Rydberg blockade on a king's graph with vacancies (13 atoms), at detuning Δ = 0

13 atoms sit on a square grid of spacing 1 (dots are empty):
  1  .  2  3  4
  5  6  7  8  9
  . 10 11 12 13
A radius of 1.6 blockades 30 pairs. No such pair may be doubly excited. In units of half the Rabi frequency, H = −Σ σˣᵢ − Δk on the allowed configurations, where k counts excited atoms and Δ = 0. Bound the lowest energy E₀.

Bounds, including those on Hψ/ψ, ⟨k⟩ and the cliques' levels, are rounded outwards (lower ones down, upper ones up). Widths come from the printed bounds.

Keeping the blockade only inside the cliques {1,5}, {2}, {3,4}, {6,7,10,11}, {8,9,12,13} enlarges the space, which can only lower the energy. Each clique is then a superatom whose drive grows as √size, with lowest level −√4 = −2, −√2 > −1.415 and −√1 = −1, so E₀ ≥ −2×2 − 2×1.415 − 1 = −7.83.

Off-diagonal elements are ≤ 0, so E₀ ≥ min Hψ/ψ for any ψ > 0 (Barta). The N(k) configurations with k excitations leave at most F(k) atoms free to be excited. Take ψ = 0.62ᵏ. Then Hψ/ψ (last column) is lowest for an excited set that leaves the most free:
k | N | such a set | its free atoms | F | −k/0.62 − 0.62F ≥
0 | 1 | {} | {1…13} | 13 | −8.06
1 | 13 | {1} | {2,3,4,7…13} | 10 | −7.82
2 | 48 | {1,10} | {2,3,4,8,9,12,13} | 7 | −7.57
3 | 59 | {1,2,4} | {10,11,12,13} | 4 | −7.32
4 | 27 | {1,2,4,10} | {12,13} | 2 | −7.7
5 | 4 | {1,2,4,10,12} | {} | 0 | −8.07
So this ψ gives E₀ ≥ −8.07. From above, ψ = 0.55ᵏ weights the rows by N×0.3025ᵏ ≈ 1, 3.93, 4.39, 1.63, 0.226, 0.0101. The unrounded weights give ⟨k⟩ ≥ 1.659, so E₀ ≤ −(2/0.55)⟨k⟩ ≤ −6.03.

Now let ψ be any function of k. Barta gives E₀ ≥ −7.59 if every ratio r(k) = ψ(k+1)/ψ(k) has F(k)r(k) ≤ 7.59 − k/r(k−1). Rounding each down:
  r(0) = 7.59/13 → 0.583
  r(1) = (7.59 − 1/0.583)/10 → 0.587
  r(2) = (7.59 − 2/0.587)/7 → 0.597
  r(3) = (7.59 − 3/0.597)/4 → 0.641
  r(4) = (7.59 − 4/0.641)/2 → 0.674
and finally 7.59 − 5/0.674 ≈ 0.17 ≥ 0. This is a tridiagonal eigenproblem with squared off-diagonals (k+1)F(k) = 13, 20, 21, 16, 10. Rayleigh's upper bound replaces F(k) by its mean (k+1)N(k+1)/N(k), giving 13, 2²×48/13 ≈ 14.8, 3²×59/48 ≈ 11.1, 4²×27/59 ≈ 7.32, 5²×4/27 ≈ 3.70.

Or each excited atom brings its own factor:
atoms | neighbours | factor | true occupation ≈
1 | 1: {5,6} | 0.67 | 0.31
4 | 4: {3,8,9} | 0.81 | 0.32
5 | 5: {1,6,10} | 0.67 | 0.13
13 | 13: {8,9,12} | 0.64 | 0.29
2 | 2: {3,6,7,8} | 0.81 | 0.31
10 | 10: {5,6,7,11} | 0.62 | 0.18
3 | 3: {2,4,7,8,9} | 0.4 | 0.06
9 | 9: {3,4,8,12,13} | 0.36 | 0.05
11 | 11: {6,7,8,10,12} | 0.62 | 0.18
12 | 12: {7,8,9,11,13} | 0.64 | 0.10
6 | 6: {1,2,5,7,10,11} | 0.32 | 0.02
7 | 7: {2,3,6,8,10,11,12} | 0.35 | 0.04
8 | 8: {2,3,4,7,9,11,12,13} | 0.25 | 0.01
Of the 152 configurations, none is worse than the first of these three:
  {3,6,13} excited, none free: −1/0.4 − 1/0.32 − 1/0.64 ≥ −7.188
  {3,6,12} excited, none free: −1/0.4 − 1/0.32 − 1/0.64 ≥ −7.188
  {3,5,11,13} excited, none free: −1/0.4 − 1/0.67 − 1/0.62 − 1/0.64 ≥ −7.168
So E₀ ≥ −7.188, against −8.07 with one factor.

Barta's and Rayleigh's bounds, each optimized separately, with parameters counted after symmetry and widths relative to the 6.3633 that driving provably gains:
  ψ(k), from the two tridiagonal eigenvalues (5 parameters): [−7.5833, −6.0799], 24%
  a factor per excited atom (13 parameters): [−7.1504, −6.3419], 13%
  × a function of k (17 parameters): [−6.7632, −6.3506], 6.5%
  × a factor per free atom (27 parameters): [−6.4506, −6.3621], 1.4%
  × pair factors at distance 2 in the blockade graph (50 parameters, 0.1 s): [−6.3922, −6.3629], 0.46%
  eigenvector (all 152 configurations): [−6.3634, −6.3633]

Elsewhere ψ(k) gives [−2.80, −2.56] at Δ = −4, [−13.78, −11.83] at Δ = 2 and [−100.50, −100.18] at Δ = 20. For large Δ the ends approach −5Δ − 10/Δ and −5Δ − 3.70/Δ.